Order of two Bloch levels at Γ in a face-centred orthorhombic lattice with space group Fdd2

A particle in the infinite continuum has H = −∇² + V, with

V = −2 C₁ − 3 C₂
C₁ = cos(x + y) cos z + cos(x − y) sin z
C₂ = cos 2x cos 2z

The coordinates are the phases bᵢ·r of the conventional cell's reciprocal basis, so ∇² = ∂x² + 1.5∂y² + 2∂z², with energies in units of ħ²b₁²/2m. Reciprocal vectors G = (h, j, l) have integer entries that are all even or all odd, and |G|² = h² + 1.5j² + 2l².

At Bloch vector k = (0, 0, 0), sector A is even under (x, y, z) → (−x + π/2, y + π/2, z + π/2), and odd under (−x, −y, z). Sector B is even under (−x, −y, z), and odd under (−x + π/2, y + π/2, z + π/2). Bound their lowest levels, E_A and E_B, and Δ = E_B − E_A.

Bounds are rounded outwards (lower ones down, upper ones up). Percentages, and bounds on Δ for this V, come from the printed numbers.

Term by term V ≥ −(2×2 + 3×1) = −7, and subdividing the cell proves V ≥ v = −5.15.

Sector A has symmetrized waves of kinetic energy 4, 4.5, 4.5, …, of which ten are needed.

function | kinetic energy t | mean square
f₁ = sin 2x | 4 | 1/2
f₂ = sin(x + y) sin z + sin(x − y) cos z | 4.5 | 1/2
f₃ = sin(x + y) cos z − sin(x − y) sin z | 4.5 | 1/2
f₄ = sin(3x + y) sin z − sin(3x − y) cos z | 12.5 | 1/2
f₅ = sin(3x + y) cos z + sin(3x − y) sin z | 12.5 | 1/2
f₆ = sin 2y cos 2z | 14 | 1/4
f₇ = sin 2x cos 2y sin 2z | 18 | 1/8
f₈ = sin(x + y) cos 3z + sin(x − y) sin 3z | 20.5 | 1/2
f₉ = sin 4x cos 2z | 24 | 1/4
f₁₀ = sin(3x + y) sin 3z + sin(3x − y) cos 3z | 28.5 | 1/2

C₁f₁ = (1/2) f₂ + (1/2) f₅
C₂f₁ = (1/2) f₉
Vf₁ = −f₂ − f₅ − 1.5 f₉
C₁f₂ = (1/2) f₁ − (1/2) f₆ + (1/2) f₇
C₂f₂ = −(1/4) f₃ − (1/4) f₄ − (1/4) f₈ + (1/4) f₁₀
Vf₂ = −f₁ + 0.75 f₃ + 0.75 f₄ + f₆ − f₇ + 0.75 f₈ − 0.75 f₁₀

So f₁ has energy θ = 4, and squared couplings (after normalization) w₂ = 1² = 1, w₅ = 1² = 1 and w₉ = 1.5²/2 = 1.125. Orthogonal to f₁ and f₂, H ≥ t + v ≥ 4.5 − 5.15 = −0.65. So E = −0.77 is a lower bound if the Schur complement of H − E on f₁ and f₂ is nonnegative. Each other function lowers that by at most the product of its couplings over t + v − E, which leaves 1/2 × [[a, b], [b, c]], with
a = 4.77 − 1/8.12 − 1.125/19.62 ≥ 4.589
c = 5.27 − 0.5625/0.12 − 0.5625/8.12 − 0.5/9.62 − 0.25/13.62 − 0.5625/16.12 − 0.5625/24.12 ≥ 0.384
b = −1
As a > 0 and ac ≥ b², E_A ≥ −0.77. From above, f₁ + u f₂ has energy (4 − 2 u + 4.5 u²)/(1 + u²), and u = 0.78 gives E_A ≤ 3.22.

Sector B starts at t = 4, 4.5, 4.5, …, of which twelve are needed.

function | t | mean square
g₁ = cos 2x | 4 | 1/2
g₂ = cos(x + y) cos z − cos(x − y) sin z | 4.5 | 1/2
g₃ = cos(x + y) sin z + cos(x − y) cos z | 4.5 | 1/2
g₄ = cos 2y | 6 | 1/2
g₅ = cos 2z | 8 | 1/2
g₆ = sin 2z | 8 | 1/2
g₇ = cos(3x + y) cos z + cos(3x − y) sin z | 12.5 | 1/2
g₈ = cos(3x + y) sin z − cos(3x − y) cos z | 12.5 | 1/2
g₉ = cos 2x cos 2y sin 2z | 18 | 1/8
g₁₀ = cos(x + y) cos 3z + cos(x − y) sin 3z | 20.5 | 1/2
g₁₁ = cos 4x cos 2z | 24 | 1/4
g₁₂ = cos(3x + y) sin 3z + cos(3x − y) cos 3z | 28.5 | 1/2

C₁g₁ = (1/2) g₃ + (1/2) g₇
C₂g₁ = (1/2) g₅ + (1/2) g₁₁
Vg₁ = −g₃ − 1.5 g₅ − g₇ − 1.5 g₁₁
C₁g₃ = (1/2) g₁ + (1/2) g₄ + (1/2) g₆ + (1/2) g₉
C₂g₃ = (1/4) g₂ − (1/4) g₈ + (1/4) g₁₀ + (1/4) g₁₂
Vg₃ = −g₁ − 0.75 g₂ − g₄ − g₆ + 0.75 g₈ − g₉ − 0.75 g₁₀ − 0.75 g₁₂

Here θ = 4, and w₃ = 1² = 1, w₅ = 1.5² = 2.25, w₇ = 1² = 1 and w₁₁ = 1.5²/2 = 1.125. Keeping g₁ and g₃, with E = −0.8 below 4.5 − 5.15:
a = 4.8 − 2.25/3.65 − 1/8.15 − 1.125/19.65 ≥ 4.003
c = 5.3 − 0.5625/0.15 − 1/1.65 − 1/3.65 − 0.5625/8.15 − 0.25/13.65 − 0.5625/16.15 − 0.5625/24.15 ≥ 0.524
b = −1
As a > 0 and ac ≥ b², E_B ≥ −0.8. From above, g₁ + u g₃ has energy (4 − 2 u + 4.5 u²)/(1 + u²), and u = 0.78 gives E_B ≤ 3.22.

So far −4.02 ≤ Δ ≤ 3.99, which leaves the order open. Now let P project on a sector's n functions of least kinetic energy, listed above or not. Ritz's upper bound ignores the rest. Schur's lower bound keeps the couplings to them, but lowers V to −5.15 among them. Aronszajn's lowers W = V + 5.15 ≥ 0 to WP(PWP)⁻¹PW, and also bounds the second level, which Temple's inequality needs.

sector | n | Ritz (upper) | Schur | Aronszajn | Temple | (upper − best lower)/splitting | time
A | 1 | 4.00 | −0.87 | −0.68 | no bound | 790% | 2 ms
A | 3 | 3.06 | 2.80 | 2.81 | −0.41 | 42% | 3 ms
A | 8 | 2.969 | 2.878 | 2.881 | 1.636 | 15% | 2 ms
A | 18 | 2.916 | 2.897 | 2.898 | 2.585 | 3.0% | 3 ms
A | 41 | 2.90168 | 2.90122 | 2.90123 | 2.88640 | 0.076% | 5 ms
A | 94 | 2.9012865 | 2.9012817 | 2.9012817 | 2.9009886 | 0.00081% | 12 ms
B | 1 | 4.00 | −0.90 | −0.68 | no bound | 790% | 4 ms
B | 3 | 3.06 | 0.47 | 0.73 | no bound | 393% | 4 ms
B | 7 | 2.51 | 2.19 | 2.22 | 0.83 | 49% | 5 ms
B | 16 | 2.349 | 2.300 | 2.301 | 1.844 | 8.1% | 5 ms
B | 36 | 2.30947 | 2.30886 | 2.30888 | 2.29706 | 0.10% | 8 ms
B | 81 | 2.308949 | 2.308930 | 2.308930 | 2.308306 | 0.0032% | 16 ms
B | 179 | 2.30893147 | 2.30893145 | 2.30893145 | 2.30893088 | 3.4×10⁻⁶% | 51 ms

Hence −0.59235505 ≤ Δ ≤ −0.59235023, and B is lower. Among all the levels at this k (uncertified), E_A is band 3 and E_B is band 2.

First-order perturbation theory gives Δ = 0, missing the splitting. Second order gives 4 − 1/0.5 − 1/8.5 − 1.125/20 ≈ 1.826 for A, which is provably too low, by about 182% of |Δ|. For B it gives 4 − 1/0.5 − 2.25/4 − 1/8.5 − 1.125/20 ≈ 1.264, which is provably too low, by about 176% of |Δ|.

By Hellmann–Feynman, ⟨C⟩ is a level's slope in that term's amplitude. Every term has mean 0 in f₁ and g₁. The means in the converged states are uncertified, and the last column is proved.

term | mean in state A | in state B | Δ without the term
C₁ | 0.52 | 0.72 | [−0.178, −0.177]
C₂ | 0.16 | 0.34 | [−0.207, −0.206]